Stability against breakup of charges (−1, −1, +2, +1) of masses (1.5, 1.5, 1, 1) in a plane

Four point charges move in a continuous plane, with H = Σ pᵢ²/2mᵢ + Σᵢ<ⱼ qᵢqⱼ/rᵢⱼ and ħ = 1. Particles 1 to 4 have charges −1, −1, +2, +1 and masses 1.5, 1.5, 1, 1. E is the bottom of the spectrum, at zero total momentum, with identical particles symmetric in space. Labels such as 13 name groups of particles. Is there a bound state, and by how much?

All bounds are rounded outwards (lower ones down, upper ones up). Percentages come from the printed numbers and, except the first trial function's, are rounded down.

By the HVZ theorem the continuum starts at the lowest breakup into two fragments. A trial energy proves binding only against lower bounds on those. A fragment with no attraction counts as 0, and a pair with attraction −g/r and ν = 1/mᵢ + 1/mⱼ has −2g²/ν. Triples are bounded below by a verified local energy (Barta) or by their pairs. Upper bounds come from Gaussians or from their own breakups. Rounded outwards:
13, 23: g = 2, ν = 5/3, energy −4.8
14, 24: g = 1, ν = 5/3, energy −1.2
123: [−7.3802, −7.3398], at least 52% below its pair 13
124: [−1.3664, −1.3562], at least 13% below its pair 14
134, 234: [−4.8072, −4.8000], not shown to be below its pair 13

The breakups, up to symmetry, are:
fragments | their charges | energy
123 + 4 | 0, +1 | [−7.3802, −7.3398]
13 + 24 | +1, 0 | −6
134 + 2 | +2, −1 | [−4.8072, −4.8000]
124 + 3 | −1, +2 | [−1.3664, −1.3562]
12 + 34 | −2, +3 | 0
The lowest is 123 + 4.

A first trial function is exp(−Σ aᵢⱼrᵢⱼ²), with a₁₃ = a₂₃ = 1.5, a₁₄ = a₂₄ = 0.0038 and the rest zero. Its kinetic energy is Σaν ≈ (2 × 1.5 × 5/3 + 2 × 0.0038 × 5/3) ≈ 5.01. Each ⟨1/r⟩ is √(2π/Ω), where Ω is the pair's resistance in a network of conductances aᵢⱼ: Ω₁₂ = 1.330, Ω₁₃ = Ω₂₃ = 0.6658, Ω₁₄ = Ω₂₄ = 131.9, Ω₃₄ = 131.9. The potential energy is 2.174 − 4 × 3.072 − 2 × 0.2183 + 2 × 0.2183 ≈ −10.11. The total, about −5.10, is 31% short of −7.3802.

Sums of such Gaussians, symmetrized and with every aᵢⱼ locally optimized as a random search adds terms, under a growing cap on their widths, give in ball arithmetic the upper bounds U. Margins are relative, and rounded down.
Gaussians | U | margin below −7.3802 | below −7.3398 (no proof) | seconds
1 | −6.05 | −18.1% | −17.6% | 0.07
3 | −7.17 | −2.85% | −2.32% | 0.3
8 | −7.31 | −0.952% | −0.407% | 0.7
20 | −7.3571 | −0.313% | 0.235% | 1.3
60 | −7.3762 | −0.0542% | 0.495% | 2.7
200 | −7.3781 | −0.0285% | 0.521% | 13

The best U is 0.038 below the fragments' own upper bound, but two upper bounds prove nothing. Binding stays unproved until 123 + 4 can be shown to lie above −7.3781. A separate splitting of H into triples gives E ≥ −7.910, so the binding energy is at most 0.571.

In the last trial state (⟨1/r⟩ is rounded so as to raise the energy, and ⟨r⟩ is uncertified):
pairs | qᵢqⱼ | ⟨1/r⟩ | ⟨r⟩ | ⟨r⟩ of the pair alone
12 | +1 | 2.3774 | 0.673 | –
13, 23 | −2 | 4.2031 | 0.495 | 0.417
14, 24 | −1 | 0.86367 | 2.68 | 0.833
34 | +2 | 0.70311 | 2.72 | –